Raising a lower bound with T1 and T2 operators, a few at a time: two C–H σ bonds and one unpaired electron of the radical CB[NH] with its C–H6 bond stretched to 1.60 Å

The radical CH₅BN (SMILES CB[NH]), with its C–H6 bond stretched from 1.08 to 1.60 Å. Bond lengths in Å: C–H5 1.08. We keep 5 electrons in 5 localized ROHF/def2-SVP orbitals of the doublet, and freeze the other 18. Filled in the mean field: 1 = σ(C–H5), 2 = σ(C–H6). Half filled: 3 = p(N). Empty: 4 = σ*(C–H6), 5 = σ*(C–H5).

Let a_p and b_p remove an up and a down electron from orbital p, and E_pq = a_p†a_q + b_p†b_q. Then H = Σ h_pq E_pq + ½ Σ (pq|rs) (E_pq E_rs − δ_qr E_ps) is defined by these rounded integrals, with h_pq = h_qp and (pq|rs) = (qp|rs) = (rs|pq). Any others are set to zero. That can drop small repulsion integrals. With that and the rounding, this H is only a model of the active space. Energies are in millihartree.
h11 = −2227, h22 = −1853, h33 = −1268, h44 = −1552, h55 = −1349, h12 = −80, h13 = 9, h14 = −42, h15 = −145, h23 = −15, h24 = −204, h25 = −36, h34 = −12, h35 = −7, h45 = −40
(11|11) = 691, (11|22) = 349, (11|33) = 186, (11|44) = 398, (11|55) = 631, (22|22) = 524, (22|33) = 193, (22|44) = 517, (22|55) = 351, (33|33) = 642, (33|44) = 196, (33|55) = 186, (44|44) = 557, (44|55) = 403, (55|55) = 631
(12|12) = 15, (13|13) = 3, (14|14) = 22, (15|15) = 150, (24|24) = 155, (25|25) = 13, (34|34) = 2, (35|35) = 2, (45|45) = 21
(11|12) = 2, (11|13) = −17, (11|23) = 2, (11|24) = 111, (11|25) = 24, (11|35) = 9, (11|45) = 7, (22|12) = 21, (22|13) = −5, (22|14) = 24, (22|15) = 67, (22|23) = 10, (22|24) = −18, (22|25) = 4, (22|34) = 6, (22|35) = −3, (22|45) = 8, (33|13) = 19, (33|15) = 20, (33|24) = 17, (33|25) = −4, (33|35) = −8, (33|45) = −4, (44|12) = 17, (44|13) = −6, (44|14) = 19, (44|15) = 92, (44|23) = 9, (44|24) = 13, (44|25) = 2, (44|34) = 6, (44|35) = −4, (44|45) = 2, (55|13) = −16, (55|15) = −6, (55|23) = 4, (55|24) = 115, (55|25) = 19, (55|34) = 2, (55|35) = 7
(12|14) = 17, (12|15) = 11, (12|24) = 5, (12|25) = 10, (12|45) = 13, (13|15) = 3, (13|24) = −3, (14|15) = 7, (14|25) = 12, (14|45) = 18, (15|24) = 41, (15|25) = −8, (15|35) = −8, (15|45) = −6, (24|25) = 5, (24|34) = 4, (24|35) = −2, (24|45) = −4, (25|45) = 15

E₀ is the lowest energy of this finite-basis H for N↑ = 3 up and N↓ = 2 down electrons. Write u_p = a_p†a_p and d_p = b_p†b_p for the occupations. ⟨H⟩ is linear in the moments, the expectation values of normal-ordered products, which make up the reduced density matrices (RDMs). As H is real, we can take the state to be real, so that a product and its adjoint have the same moment. Minimizing ⟨H⟩ over all values of the moments that meet a chosen set of necessary conditions is a semidefinite program, and gives a lower bound (the variational 2-RDM method, or bootstrap).

The N-representability conditions that we impose are:
- Sum rules: ⟨(N↑ − 3)X⟩ = ⟨(N↓ − 2)X⟩ = 0, where X is 1, a_p†a_q or b_p†b_q.
- The square O†O has ⟨O†O⟩ ≥ 0 for every real combination O of the operators in a chosen basis, so that their moment matrix ⟨A†B⟩ is positive semidefinite. It has a block for each way of changing N↑ and N↓: a†a (with b†b and 1), a†b, b†a, aa, ba, bb, a†a†, a†b†, b†b†, a, b, a† and b†. Complete blocks give the P (pair), Q (hole pair) and G (particle–hole) conditions.

For a cubic operator O, the three-body terms cancel in the anticommutator {O†, O} = O†O + OO†, which we take as its square. So ⟨{O†, O}⟩ ≥ 0 is one more condition on the same moments (Erdahl). Cubic operators in the basis get blocks of their own, with entries ⟨{A†, B}⟩. The blocks are a†aa (with b†ba), b†bb (with a†ba), a†bb and b†aa, which if complete give the T2 condition, and aaa, baa, bba and bbb, which give T1.

This H is small enough to diagonalize, so we do that first. To make a trial state, we take the main kets of the exact lowest state, and optimize and round their amplitudes. This trial state, which we don't normalize, gives an upper bound. In its kets, pq creates the singlet pair a_p†b_q† + a_q†b_p†, pp creates a_p†b_p†, and a lone p creates a_p†.
ψ = 1000|11 22 3⟩ − 182|11 44 3⟩ − 87|22 55 3⟩ + 17|44 55 3⟩ + 14|12 45 3⟩ + 11|11 24 3⟩ − 11|22 44 3⟩ − 10|15 24 3⟩ − 7|11 45 3⟩ − 7|12 44 3⟩ − 7|12 55 3⟩ − 5|11 55 3⟩ − 5|22 45 3⟩ − 5|22 55 1⟩ − 4|11 33 2⟩ + 4|11 44 2⟩ + 4|15 44 3⟩ − 3|14 22 3⟩ + 3|22 33 5⟩ − 2|11 22 5⟩ + 2|14 55 3⟩ − 2|24 33 1⟩ + 2|25 44 3⟩
Its energy is U ≈ −6136.770, and its correlation energy, counted from its first ket, is 45. The orbitals hold 1.98, 1.93, 1.00, 0.07 and 0.02 electrons. By the gap we mean U minus the lower bound, and by a gain or loss a rise or fall of the lower bound. We also use E₀ to judge our progress and decide when to stop.

We start with every linear and quadratic operator in the basis. The bound is then −6138.021.

At each step we look for single operators or small groups that would rule out the current minimizer, and shortlist them, mainly by cheap estimates that use ψ. We try each candidate by solving again, and keep the one that raises the bound most per operator. Those that we show or work through are picked afterwards: the winner, and a sample that favours large gains and violations. Choices are made before rounding, and ties or very near ties are broken arbitrarily. Gains, losses and computed bounds follow from the rounded gaps, so a very small gain or loss shows as zero. Moments, matrix entries, weights and other diagnostics are each rounded from unrounded values, so they can disagree in the last digits, or show as zero when small. Numbers are computed in floating point unless they are called proved. Proved bounds are rounded outwards, and the windows between them come from the printed numbers, as do percentages. By the minimizer we mean the optimal moments, taken near their analytic centre if they aren't unique.

In tables, O combines the new operators, and perhaps some already in the basis, so that its square has a negative average at the minimizer.

Steps 1 and 2, showing only what we keep:
step | gap | add | O | ⟨{O†, O}⟩ | in ψ | gain
1 | 1.251 | b4b1a1, b5b1a2, b4b2a2 | b5b1a2 − 0.8 b4b2a2 + 0.2 b4b1a1 | −0.0018 | 0.00023 | 0.339
2 | 0.912 | b1†a5a2, b2†a5a1, b2†a4a2 | b2†a4a2 − 0.7 b2†a5a1 − 0.2 b1†a5a2 | −0.0016 | 0.00028 | 0.199

The dual solution is a certificate: it writes ⟨H⟩ as the bound plus nonnegative terms, such as weighted squares. A term's slack is its value in ψ, so the slacks add up to the gap and show where the bound, or ψ, falls short. In a tight certificate, an operator's square can therefore have a large weight only if the operator nearly annihilates ψ. A certificate's split into squares isn't unique, so squares that we quote in different places can come from different splits.

Step 3. The gap is 0.713. We try 49 candidates, and show 5.
Slack in each block or other part of the certificate, leaving out any that rounds to zero: a†a 0.38, a†b 0.06, b†a 0.02, ba 0.08, bb 0.03, a†a† 0.02, a†b† 0.05, b†aa 0.03, bba 0.04.
The off-diagonal moments that lower the minimizer's energy most, relative to ψ, are ⟨a1†b2†b4a5⟩ = −0.028 (−0.023 in ψ; coefficient 82 in ⟨H⟩, counting every term with this moment), ⟨a2†b2†b4a4⟩ = −0.1770 (−0.1758 in ψ; coefficient 310 in ⟨H⟩) and ⟨a2†b1†b5a4⟩ = −0.027 (−0.023 in ψ; coefficient 82 in ⟨H⟩).
Gains from some candidates: b1†a4a1 → 0.013; b5†a4a1 and b5†a5a2 → 0.008; b4b1a4 → 0.018; b2b1a5 → 0.013; b5b4a5 → 0.004.
A larger group can help where its members can't. So when progress is slow, we may also add many of a block's operators at once, and repeatedly drop those that the certificate needs least. Of the groups along the way that are small enough for one step (never over 14) and keep over 15% of the gain that the pruning starts with, we take the one that gains most per operator. Blocks that are hardly violated or lack fewer than four operators are left out. A dash means that the operators added gain too little to be worth pruning, or that pruning left no such group. In blocks a†aa and b†bb the pruning starts from only 64 of the missing operators.
block | lowest eigenvalue if complete | missing operators | gain from all | group left by pruning | its gain | per operator
a†aa | −0.0026 | 175 | 0.682 | u1a5, a2†a4a1, u2a5, a4†a5a2, u5a1, b1†b5a1, b1†b4a2, b1†b2a4, b2†b4a1, b2†b1a2, b4†b5a4, d4a5, d5a1, d5a5 | 0.061 | 0.0044
b†bb | −0.0028 | 175 | 0.683 | – | – | –
a†bb | −0.0014 | 50 | 0.389 | a1†b4b1, a1†b5b1, a1†b5b2, a2†b2b1, a2†b4b1, a2†b5b1, a2†b5b2, a4†b2b1, a4†b5b2, a5†b2b1, a5†b5b1, a5†b5b4 | 0.151 | 0.013
b†aa | −0.0016 | 47 | 0.374 | b1†a2a1, b1†a5a1, b1†a4a2, b1†a5a4, b2†a4a1, b2†a5a4, b4†a4a1, b4†a5a2, b4†a5a4, b5†a4a1, b5†a5a1, b5†a5a2, b5†a5a4 | 0.222 | 0.017
baa | −0.0017 | 50 | 0.577 | b1a2a1, b2a2a1, b5a2a1, b4a4a1, b5a4a1, b1a5a1, b4a5a1, b2a4a2, b4a4a2, b4a5a2, b5a5a2, b1a5a4, b2a5a4, b4a5a4 | 0.294 | 0.021
bba | −0.0017 | 47 | 0.579 | b5b1a1, b5b2a1, b5b4a1, b2b1a2, b4b1a2, b5b4a2, b4b1a4, b5b1a4, b5b2a4, b5b4a4, b2b1a5, b4b1a5, b5b2a5, b5b4a5 | 0.365 | 0.026
We keep b5b1a1, b5b2a1, b5b4a1, b2b1a2, b4b1a2, b5b4a2, b4b1a4, b5b1a4, b5b2a4, b5b4a4, b2b1a5, b4b1a5, b5b2a5 and b5b4a5.

Steps 4 to 14, showing only what we keep:
step | gap | add | O | ⟨{O†, O}⟩ | in ψ | gain
4 | 0.348 | b4b2a4 | b4b2a4 − 0.9 b5b4a1 | −0.00049 | 0.00017 | 0.037
5 | 0.311 | b2b1a1 | b4b2a4 − b4b1a5 − 0.15 b5b2a5 − 0.02 b2b1a1 | −0.00019 | 0.000051 | 0.025
6 | 0.286 | b3b2a1 | (no short one found with round coefficients and a sizeable violation) | – | – | 0.017
7 | 0.269 | b5b3a5 | b5b1a1 − 0.6 b5b2a1 − 0.12 b4b1a1 + 0.04 b5b2a5 + 0.016 b5b4a4 + 0.01 b5b3a5 | −0.000055 | 0.000072 | 0.016
8 | 0.253 | b5b1a5 | b5b1a5 + 0.9 b4b1a5 + 0.3 b2b1a5 + 0.17 b5b2a5 − 0.1 b4b1a4 | −0.00013 | 0.000075 | 0.015
9 | 0.238 | b5b2a3 | (no short one found with round coefficients and a sizeable violation) | – | – | 0.015
10 | 0.223 | b3b2a2, b5b2a2, b2b1a4, b4b2a5 | b2b1a4 − 0.9 b2b1a5 − 0.5 b4b2a5 + 0.1 b5b2a2 + 0.05 b4b1a1 − 0.02 b3b2a2 | −0.00018 | 0.00018 | 0.042
11 | 0.181 | b5†a5a1 | b2†a5a1 − 0.5 b2†a4a2 − 0.3 b5†a5a1 + 0.12 b1†a5a2 | −0.000054 | 0.000040 | 0.006
12 | 0.175 | b5b4a3 | (no short one found with round coefficients and a sizeable violation) | – | – | 0.005
13 | 0.170 | b4b3a5 | (no short one found with round coefficients and a sizeable violation) | – | – | 0.005
14 | 0.165 | b4b2a1 | (no short one found with round coefficients and a sizeable violation) | – | – | 0.004

Step 15. The gap is 0.161. We try 29 candidates, and show 4.
Slack by part: a†a 0.051, a†b 0.021, b†a 0.002, ba 0.015, bb 0.002, a†a† 0.011, a†b† 0.015, b†aa 0.005, bba 0.039.
Terms with most slack, taking at most one from each block: the square of b1†b5 + 0.61 b2†b4 + 0.6 a1†a5 − 0.38 + … with weight 253 has 0.038; the square of b2b1a5 + 0.81 b4b1a5 + 0.67 b5b1a4 − 0.43 b5b4a1 + … with weight 167 has 0.014; the square of a2†b4 − 0.34 a1†b5 − 0.28 a1†b1 + 0.2 a2†b5 + … with weight 136 has 0.012.
add | O | ⟨{O†, O}⟩ | in ψ | gain
b1†a4a1 | b1†a4a1 + 0.9 b2†a4a2 + 0.07 b1†a5a2 | −0.00010 | 0.000067 | 0.001
b4†a2a1 | (no short one found with round coefficients and a sizeable violation) | – | – | 0.005
b2a4a1, b5a4a1, b4a5a1 | b4a5a1 − 0.7 b5a4a1 − 0.1 b2a4a1 | −0.00010 | 0.000036 | 0.002
b5a4a1, b4a5a1 | b4a5a1 − 0.7 b5a4a1 | −0.000091 | 0.000046 | 0.001
We keep b4†a2a1, which takes two electrons from σ(C–H5) and σ(C–H6) and puts one into σ*(C–H6).

Step 16. The gap is 0.156. We try 48 candidates, and show 6.
The minimizer has ⟨u2a1†a4⟩ = −0.0037 (−0.0028 in ψ; coefficient 38 in ⟨H⟩) and ⟨d4⟩ = 0.03356 (0.03332 in ψ). For A = b5a4a2, B = b4a5a2 and C = b5a2a1,
⟨{A†, A}⟩ = 1 − ⟨u2⟩ − ⟨u4⟩ − ⟨d5⟩ + ⟨u2u4⟩ + ⟨u2d5⟩ + ⟨u4d5⟩ = 0.000483
⟨{A†, B}⟩ = ⟨a4†b5†b4a5⟩ = 0.000790, ⟨{B†, B}⟩ = 1 − ⟨u2⟩ − ⟨u5⟩ − ⟨d4⟩ + ⟨u2u5⟩ + ⟨u2d4⟩ + ⟨u5d4⟩ = 0.00117
⟨{A†, C}⟩ = ⟨a1†a4⟩ − ⟨u2a1†a4⟩ − ⟨d5a1†a4⟩ = 0.00004, ⟨{B†, C}⟩ = −⟨a1†b5†b4a5⟩ = −0.00005, ⟨{C†, C}⟩ = 1 − ⟨u1⟩ − ⟨u2⟩ − ⟨d5⟩ + ⟨u1u2⟩ + ⟨u1d5⟩ + ⟨u2d5⟩ = 0.0005
So O = A − 0.7B − 0.1C has ⟨{O†, O}⟩ = −0.000060, against 0.000087 in ψ.
Adding b5a2a1, b5a4a2 and b4a5a2 gains 0.001.
Other candidates:
add | O | ⟨{O†, O}⟩ | in ψ | gain
b1†a4a1, b2†a4a1, b2†a5a2 | b1†a4a1 − 0.6 b2†a5a2 − 0.27 b2†a4a1 + 0.17 b1†a5a2 + 0.04 b4†a2a1 | −0.00015 | 0.000089 | 0.006
b1†a5a1 | (no short one found with round coefficients and a sizeable violation) | – | – | 0.004
b4†a4a1 | b5†a5a1 + 0.7 b4†a4a1 − 0.01 b4†a2a1 | −0.00010 | 0.000036 | 0.002
b5a4a1, b4a5a1 | b4a5a1 − 0.7 b5a4a1 | −0.000082 | 0.000046 | 0.001
b5a4a2, b4a5a2 | b5a4a2 − 0.7 b4a5a2 | −0.000051 | 0.000084 | 0.001
We keep b1†a5a1, which takes two electrons from σ(C–H5) and σ*(C–H5) and puts one into σ(C–H5).

Step 17. The gap is 0.152. We try 48 candidates, and show 4.
The minimizer has ⟨u1d4⟩ = 0.03259 (0.03228 in ψ). For A = b5†a5a1, B = b4†a4a1 and C = b4†a2a1,
⟨{A†, A}⟩ = ⟨d5⟩ + ⟨u1u5⟩ − ⟨u1d5⟩ − ⟨u5d5⟩ = 0.00048
⟨{A†, B}⟩ = −⟨a4†b5†b4a5⟩ = −0.000782, ⟨{B†, B}⟩ = ⟨d4⟩ + ⟨u1u4⟩ − ⟨u1d4⟩ − ⟨u4d4⟩ = 0.00116
⟨{A†, C}⟩ = −⟨a2†b5†b4a5⟩ = −0.0001, ⟨{B†, C}⟩ = ⟨u1a2†a4⟩ − ⟨d4a2†a4⟩ = 0.0106, ⟨{C†, C}⟩ = ⟨d4⟩ + ⟨u1u2⟩ − ⟨u1d4⟩ − ⟨u2d4⟩ = 0.96
So O = A + 0.7B − 0.01C has ⟨{O†, O}⟩ = −0.00010, against 0.000036 in ψ.
Adding b4†a4a1 gains 0.002.
Other candidates:
add | O | ⟨{O†, O}⟩ | in ψ | gain
b5a4a1, b4a5a1 | b4a5a1 − 0.7 b5a4a1 | −0.000086 | 0.000046 | 0.001
b2a5a1, b5a5a1, b1a5a2 | b2a5a1 − 0.7 b1a5a2 − 0.3 b5a5a1 | −0.00011 | 0.000059 | 0.002
b5b3a4 | (no short one found with round coefficients and a sizeable violation) | – | – | 0.004
We keep b5b3a4, which takes three electrons from p(N), σ*(C–H6) and σ*(C–H5).

Step 18. The gap is 0.148. We try 45 candidates, and show 4.
The minimizer has ⟨d4⟩ = 0.03355 (0.03332 in ψ). For A = b4a5a1 and B = b5a4a1,
⟨{A†, A}⟩ = 1 − ⟨u1⟩ − ⟨u5⟩ − ⟨d4⟩ + ⟨u1u5⟩ + ⟨u1d4⟩ + ⟨u5d4⟩ = 0.00050
⟨{A†, B}⟩ = ⟨a4†b5†b4a5⟩ = 0.000782, ⟨{B†, B}⟩ = 1 − ⟨u1⟩ − ⟨u4⟩ − ⟨d5⟩ + ⟨u1u4⟩ + ⟨u1d5⟩ + ⟨u4d5⟩ = 0.00103
So O = A − 0.7B has ⟨{O†, O}⟩ = −0.000090, against 0.000046 in ψ.
Adding b5a4a1 and b4a5a1 gains 0.001.
Other candidates:
add | O | ⟨{O†, O}⟩ | in ψ | gain
b5a4a2, b4a5a2 | b5a4a2 − 0.7 b4a5a2 | −0.000060 | 0.000084 | 0.000
b3b1a1 | b2b1a4 − 0.8 b3b1a1 − 0.5 b4b2a1 + 0.07 b5b3a5 + 0.01 b2b1a1 − 0.01 b2b1a2 | −0.000087 | 0.00014 | 0.002
b4b3a4 | b3b2a2 − 0.183 b4b3a4 − 0.007 b5b3a4 − 0.007 b4b3a5 − 0.005 b5b3a5 | −0.000028 | 0.000058 | 0.004
We keep b4b3a4, which takes three electrons from p(N) and σ*(C–H6). To see why b3b2a2 and b4b3a4 go together, note that (b3b2a2)†|11 44 3⟩ = −(b4b3a4)†|11 22 3⟩. These kets have amplitudes −182 and 1000 in ψ, so they cancel in the adjoint of b3b2a2 − 0.18 b4b3a4. Its square averages to 0.00018 in ψ, against 0.032 for b3b2a2 alone. The new certificate has b4b3a4 in the square of b3b2a2 − 0.49 b5b1a1 − 0.18 b4b3a4 + 0.1 b3b2a1 + …, with weight 206, and its cross terms with b4b3a4 supply 75 of the coefficient 310 of ⟨a2†b2†b4a4⟩ in ⟨H⟩.

Step 19. The gap is 0.144. We try 48 candidates, and show 6.
The minimizer has ⟨u4d1⟩ = 0.03251 (0.03228 in ψ). For A = b2†a4a2, B = b1†a4a1, C = b1†a4a2 and D = b5†a4a1,
⟨{A†, A}⟩ = ⟨d2⟩ + ⟨u2u4⟩ − ⟨u2d2⟩ − ⟨u4d2⟩ = 0.000515
⟨{A†, B}⟩ = −⟨a1†b2†b1a2⟩ = −0.000788, ⟨{B†, B}⟩ = ⟨d1⟩ + ⟨u1u4⟩ − ⟨u1d1⟩ − ⟨u4d1⟩ = 0.00106
⟨{A†, C}⟩ = ⟨b1†b2⟩ − ⟨u2b1†b2⟩ − ⟨u4b1†b2⟩ = −0.00006, ⟨{B†, C}⟩ = ⟨u4a1†a2⟩ − ⟨d1a1†a2⟩ = 0.00007, ⟨{C†, C}⟩ = ⟨d1⟩ + ⟨u2u4⟩ − ⟨u2d1⟩ − ⟨u4d1⟩ = 0.0002
⟨{A†, D}⟩ = −⟨a1†b2†b5a2⟩ = −0.0001, ⟨{B†, D}⟩ = ⟨b1†b5⟩ − ⟨u1b1†b5⟩ − ⟨u4b1†b5⟩ = 0.0014, ⟨{C†, D}⟩ = −⟨a1†b1†b5a2⟩ = 0.000, ⟨{D†, D}⟩ = ⟨d5⟩ + ⟨u1u4⟩ − ⟨u1d5⟩ − ⟨u4d5⟩ = 0.04
So O = A + 0.7B + 0.1C − 0.02D has ⟨{O†, O}⟩ = −0.000088, against 0.000047 in ψ.
Adding b1†a4a1, b1†a4a2 and b5†a4a1 gains 0.006, and separately they gain 0.002, 0.002 and 0.001.
Other candidates:
add | O | ⟨{O†, O}⟩ | in ψ | gain
b1†a4a1 | b1†a4a1 + 0.8 b2†a4a2 + 0.1 b1†a5a2 | −0.00013 | 0.000086 | 0.002
b1†a4a1, b1†a4a2, b5†a5a2 | b1†a4a1 + 0.8 b1†a4a2 + 0.2 b1†a5a2 + 0.2 b5†a5a2 + 0.02 b4†a2a1 | −0.00024 | 0.000091 | 0.006
b2†a4a1, b2†a5a2, b4†a5a2 | b2†a5a2 + 0.5 b1†a5a1 + 0.2 b2†a4a1 + 0.05 b4†a5a2 − 0.02 b4†a2a1 | −0.00013 | 0.000074 | 0.005
b2a5a1, b1a5a2 | b2a5a1 − 0.7 b1a5a2 | −0.000082 | 0.000066 | 0.001
b4b3a2 | (no short one found with round coefficients and a sizeable violation) | – | – | 0.005
We keep b4b3a2, which takes three electrons from σ(C–H6), p(N) and σ*(C–H6). Since b4b3a2 takes an electron from the nearly empty σ*(C–H6), and its adjoint puts an electron into the nearly full σ(C–H6), both nearly annihilate ψ, and its square averages to only 0.0009 there.

Step 20. The gap is 0.139. We try 44 candidates, and show 7.
Gains from some candidates: b1†a4a1 → 0.001; b1†a4a1, b1†a4a2 and b5†a5a2 → 0.005; b4†a5a2 → 0.002; b2a5a1, b5a5a1 and b1a5a2 → 0.001; b3b1a1 → 0.002; b4b1a3 → 0.002; b4b2a3 → 0.001.
We again add many operators at once and prune them. In blocks a†aa and b†bb the pruning starts from only 64 of the missing operators.
block | lowest eigenvalue if complete | missing operators | gain from all | group left by pruning | its gain | per operator
a†aa | −0.00045 | 175 | 0.109 | – | – | –
b†bb | −0.00055 | 175 | 0.110 | – | – | –
a†bb | −0.00014 | 50 | 0.012 | – | – | –
b†aa | −0.00028 | 44 | 0.031 | b1†a4a1, b1†a4a2, b1†a5a4, b4†a5a2 | 0.006 | 0.0015
baa | −0.00032 | 50 | 0.049 | b1a2a1, b2a2a1, b1a3a1, b4a4a1, b5a4a1, b1a5a1, b4a5a1, b5a5a1, b2a4a2, b4a4a2, b5a5a2, b1a5a4, b4a5a4, b5a5a4 | 0.017 | 0.0012
bba | −0.00015 | 17 | 0.023 | b3b1a1, b2b1a3, b4b1a3 | 0.008 | 0.0027
We keep b3b1a1, b2b1a3 and b4b1a3.

Step 21. The gap is 0.131. We try 42 candidates, and show 7.
Gains from some candidates: b1†a4a1, b1†a4a2 and b5†a5a2 → 0.006; b1†a4a1 → 0.002; b1†a4a1, b1†a4a2 and b5†a4a1 → 0.006; b4†a5a2 → 0.002; b5a4a2 and b4a5a2 → 0.001; b3b1a2 → 0.002; b3b2a5 → 0.002.
We again add many operators at once and prune them. In blocks a†aa and b†bb the pruning starts from only 64 of the missing operators.
block | lowest eigenvalue if complete | missing operators | gain from all | group left by pruning | its gain | per operator
a†aa | −0.00044 | 175 | 0.101 | – | – | –
b†bb | −0.00053 | 175 | 0.103 | – | – | –
a†bb | −0.00014 | 50 | 0.008 | – | – | –
b†aa | −0.00029 | 44 | 0.027 | b1†a4a1, b1†a4a2, b4†a5a2 | 0.006 | 0.0020
baa | −0.00032 | 50 | 0.042 | b1a2a1, b2a2a1, b4a4a1, b5a4a1, b1a5a1, b4a5a1, b2a4a2, b5a5a2, b4a5a4, b5a5a4 | 0.013 | 0.0013
bba | −0.00012 | 14 | 0.015 | b3b1a3, b3b1a5 | 0.003 | 0.0015
We keep b1†a4a1, b1†a4a2 and b5†a5a2.

Step 22. The gap is 0.125. We try 44 candidates, and show 2.
add | O | ⟨{O†, O}⟩ | in ψ | gain
b2†a2a1, b4†a5a1, b4†a5a2 | b2†a5a1 + 0.4 b2†a2a1 − 0.4 b2†a4a2 + 0.1 b1†a5a2 − 0.1 b4†a5a1 − 0.05 b4†a5a2 | −0.000041 | 0.000025 | 0.003
b3b1a4 | (no short one found with round coefficients and a sizeable violation) | – | – | 0.002
We keep b3b1a4, which takes three electrons from σ(C–H5), p(N) and σ*(C–H6). Since b3b1a4 takes an electron from the nearly empty σ*(C–H6), and its adjoint puts an electron into the nearly full σ(C–H5), both nearly annihilate ψ, and its square averages to only 0.0076 there.

Step 23. The gap is 0.123. We try 40 candidates, and show 2.
add | O | ⟨{O†, O}⟩ | in ψ | gain
b5b3a2 | (no short one found with round coefficients and a sizeable violation) | – | – | 0.002
b5b1a3 | b5b4a2 + 0.6 b5b1a5 + 0.5 b5b1a3 − 0.4 b2b1a5 − 0.3 b4b2a5 + 0.01 b5b4a4 | −0.000055 | 0.00011 | 0.002
We keep b5b3a2, which takes three electrons from σ(C–H6), p(N) and σ*(C–H5).

Step 24. The gap is 0.121. We try 38 candidates, and show 7.
Gains from some candidates: b1†a4a3 → 0.001; b4b3a1 → 0.002; b2†a5a3 → 0.002; b5†a4a2 → 0.001; b2a5a1, b5a5a1 and b1a5a2 → 0.000; b3b1a2 → 0.002; b5b1a3 → 0.002.
We again add many operators at once and prune them. In blocks a†aa and b†bb the pruning starts from only 64 of the missing operators.
block | lowest eigenvalue if complete | missing operators | gain from all | group left by pruning | its gain | per operator
a†aa | −0.00039 | 175 | 0.091 | – | – | –
b†bb | −0.00045 | 175 | 0.093 | – | – | –
a†bb | −0.00013 | 50 | 0.008 | – | – | –
b†aa | −0.00016 | 41 | 0.021 | b1†a2a1, b1†a5a3, b1†a5a4, b2†a4a1, b2†a4a3, b2†a5a3, b2†a5a4, b4†a3a2, b4†a5a2, b5†a3a1 | 0.008 | 0.0008
baa | −0.00018 | 50 | 0.033 | b1a2a1, b2a2a1, b4a4a1, b5a4a1, b1a5a1, b4a5a1, b2a4a2, b4a4a2, b5a5a2, b1a5a3, b3a5a3, b1a5a4, b4a5a4, b5a5a4 | 0.010 | 0.0007
bba | −0.00013 | 12 | 0.013 | b4b3a1, b3b1a2, b3b1a3, b3b2a3, b5b3a3, b3b1a5 | 0.009 | 0.0015
We keep b4b3a1, which takes three electrons from σ(C–H5), p(N) and σ*(C–H6).

Step 25. The gap is 0.119. We try 40 candidates, and show 3.
Terms with most slack: the square of b1†b5 + 0.67 a1†a5 + 0.55 b2†b4 + 0.27 a2†a4 + … with weight 267 has 0.038; the square of a2†b2† + 0.43 a1†b1† + 0.39 a2†b1† + 0.2 a1†b2† + … with weight 198 has 0.010; the square of b3b2a2 − 0.72 b2b1a5 − 0.66 b5b1a1 − 0.45 b4b1a5 + … with weight 147 has 0.008.
add | O | ⟨{O†, O}⟩ | in ψ | gain
b1†a2a1 | b1†a4a2 + 0.6 b1†a4a1 − 0.5 b1†a2a1 + 0.4 b5†a5a2 + 0.12 b1†a5a2 + 0.02 b4†a2a1 | −0.000056 | 0.000043 | 0.001
b4†a4a1, b5†a5a3, b5†a5a4 | b5†a5a1 − 0.7 b5†a5a4 + 0.6 b4†a4a1 + 0.4 b1†a4a1 − 0.2 b5†a5a3 | −0.000061 | 0.000079 | 0.001
b3b1a2 | (no short one found with round coefficients and a sizeable violation) | – | – | 0.002
We keep b3b1a2, which takes three electrons from σ(C–H5), σ(C–H6) and p(N).

Step 26. The gap is 0.117. We try 44 candidates, and show 2.
add | O | ⟨{O†, O}⟩ | in ψ | gain
b4b2a3 | (no short one found with round coefficients and a sizeable violation) | – | – | 0.001
b1†a2a1 | b1†a4a2 − 0.6 b1†a2a1 + 0.6 b1†a4a1 + 0.4 b5†a5a2 + 0.1 b1†a5a2 + 0.02 b4†a2a1 | −0.000065 | 0.000046 | 0.001
We keep b4b2a3, which takes three electrons from σ(C–H6), p(N) and σ*(C–H6).

Step 27. The gap is 0.116. We try 27 candidates, and show 6.
Slack by part: a†a 0.048, a†b 0.007, b†a 0.001, ba 0.009, a†a† 0.003, a†b† 0.015, b†aa 0.003, bba 0.030.
Gains from some candidates: b1†a2a1 → 0.001; b2†a5a3 → 0.002; b5†a2a1 → 0.001; b5b1a3 → 0.001; b4b3a3 → 0.001; b5b3a3 → 0.002.
We again add many operators at once and prune them. In blocks a†aa and b†bb the pruning starts from only 64 of the missing operators.
block | lowest eigenvalue if complete | missing operators | gain from all | group left by pruning | its gain | per operator
a†aa | −0.00038 | 175 | 0.086 | – | – | –
b†bb | −0.00044 | 175 | 0.088 | – | – | –
a†bb | −0.000088 | 50 | 0.005 | – | – | –
b†aa | −0.00014 | 41 | 0.018 | b1†a5a4, b2†a5a4, b4†a5a2, b5†a3a1 | 0.004 | 0.0010
baa | −0.00016 | 50 | 0.030 | b2a2a1, b1a3a1, b1a5a1, b4a5a1, b5a5a1, b2a4a2, b5a5a2, b4a5a4, b5a5a4 | 0.007 | 0.0008
bba | −0.000076 | 9 | 0.008 | b5b3a3, b3b1a5 | 0.003 | 0.0015
We keep b5b3a3 and b3b1a5.

Step 28. The gap is 0.113. We try 33 candidates, and show 1.
add | O | ⟨{O†, O}⟩ | in ψ | gain
b1†a2a1 | b1†a4a2 − 0.7 b1†a2a1 + 0.6 b1†a4a1 + 0.4 b5†a5a2 + 0.1 b1†a5a2 + 0.02 b4†a2a1 | −0.00010 | 0.000045 | 0.002
We keep b1†a2a1, which takes two electrons from σ(C–H5) and σ(C–H6) and puts one into σ(C–H5). The new certificate has b1†a2a1 in the square of b2†a5a1 − 0.66 b1†a4a2 + 0.26 b1†a5a1 + 0.07 b1†a2a1 + …, with weight 244, and its cross terms with b1†a2a1 supply 22 of the coefficient 38 of ⟨u2a1†a4⟩ in ⟨H⟩.

Step 29. The gap is 0.111. We try 37 candidates, and show 1.
add | O | ⟨{O†, O}⟩ | in ψ | gain
b2†a5a3 | (no short one found with round coefficients and a sizeable violation) | – | – | 0.001
We keep b2†a5a3, which takes two electrons from p(N) and σ*(C–H5) and puts one into σ(C–H6).

At steps 13 and 28 we also tried adding many operators at once and pruning them, but got no better small group. With 54 operators added, the bound is −6136.880 and the gap is 0.110. We stop here, after trying two more steps and undoing them, because they gain little per operator. The first one's best candidate, b3b2a5, would gain only 0.001. Adding many operators at once and pruning them gives no better small group.

Gains from completing one block: a†aa → 0.080; b†bb → 0.082; a†bb → 0.004; b†aa → 0.014; aaa → 0.000; baa → 0.025; bba → 0.004; bbb → 0.000.
Completing every cubic block would leave a gap of 0.026.

To see which of the first 18 choices still matter, we take each out of the final basis in turn:
operators | gain when added | loss if removed now
b4b1a1, b5b1a2, b4b2a2 | 0.339 | 0.079
b1†a5a2, b2†a5a1, b2†a4a2 | 0.199 | 0.048
b5b1a1, b5b2a1, b5b4a1, b2b1a2, b4b1a2, b5b4a2, b4b1a4, b5b1a4, b5b2a4, b5b4a4, b2b1a5, b4b1a5, b5b2a5, b5b4a5 | 0.365 | 0.481
b4b2a4 | 0.037 | 0.008
b2b1a1 | 0.025 | 0.012
b3b2a1 | 0.017 | 0.001
b5b3a5 | 0.016 | 0.003
b5b1a5 | 0.015 | 0.005
b5b2a3 | 0.015 | 0.012
b3b2a2, b5b2a2, b2b1a4, b4b2a5 | 0.042 | 0.038
b5†a5a1 | 0.006 | 0.003
b5b4a3 | 0.005 | 0.001
b4b3a5 | 0.005 | 0.004
b4b2a1 | 0.004 | 0.007
b4†a2a1 | 0.005 | 0.005
b1†a5a1 | 0.004 | 0.007
b5b3a4 | 0.004 | 0.005
b4b3a4 | 0.004 | 0.006

The sum-of-squares certificate for the conditions that we chose, rounded to rational numbers and verified in exact arithmetic, proves E₀ ≥ −6136.880. These are some of its main squares:
weight | operator | slack
294 | b1†b5 + 0.51 b2†b4 + 0.44 a1†a5 + 0.25 a2†a4 + … | 0.034
242 | b4a4 − 0.2 b5a4 + 0.18 b2a2 + 0.13 b4a2 + … | 0.007
373 | b5b2a1 + 0.55 b4b1a2 + 0.34 b5b1a2 + 0.23 b5b4a1 + … | 0.003
276 | b5b1a1 − 0.61 b4b2a2 + 0.43 b5b3a3 + 0.18 b4b2a1 + … | 0.002
211 | b3b2a2 − 0.26 b3b1a1 − 0.25 b5b1a5 − 0.18 b4b3a4 + … | 0.006
207 | b5b1a2 + 0.5 b5b1a4 + 0.36 b4b2a1 + 0.28 b4b2a4 + … | 0.003
Note that b4a4|11 44 3⟩ = b2a2|11 22 3⟩. These kets have amplitudes −182 and 1000 in ψ, so they cancel in b4a4 + 0.18 b2a2. Its square averages to 0.00028 in ψ, against 0.032 for b4a4 alone.

With the trial state, we have proved −6136.880 ≤ E₀ ≤ −6136.770, a window of 0.110, or 0.24% of ψ's correlation energy. Our earlier diagonalization gave E₀ ≈ −6136.796, so the lower bound is off by 0.084 and the upper by 0.026.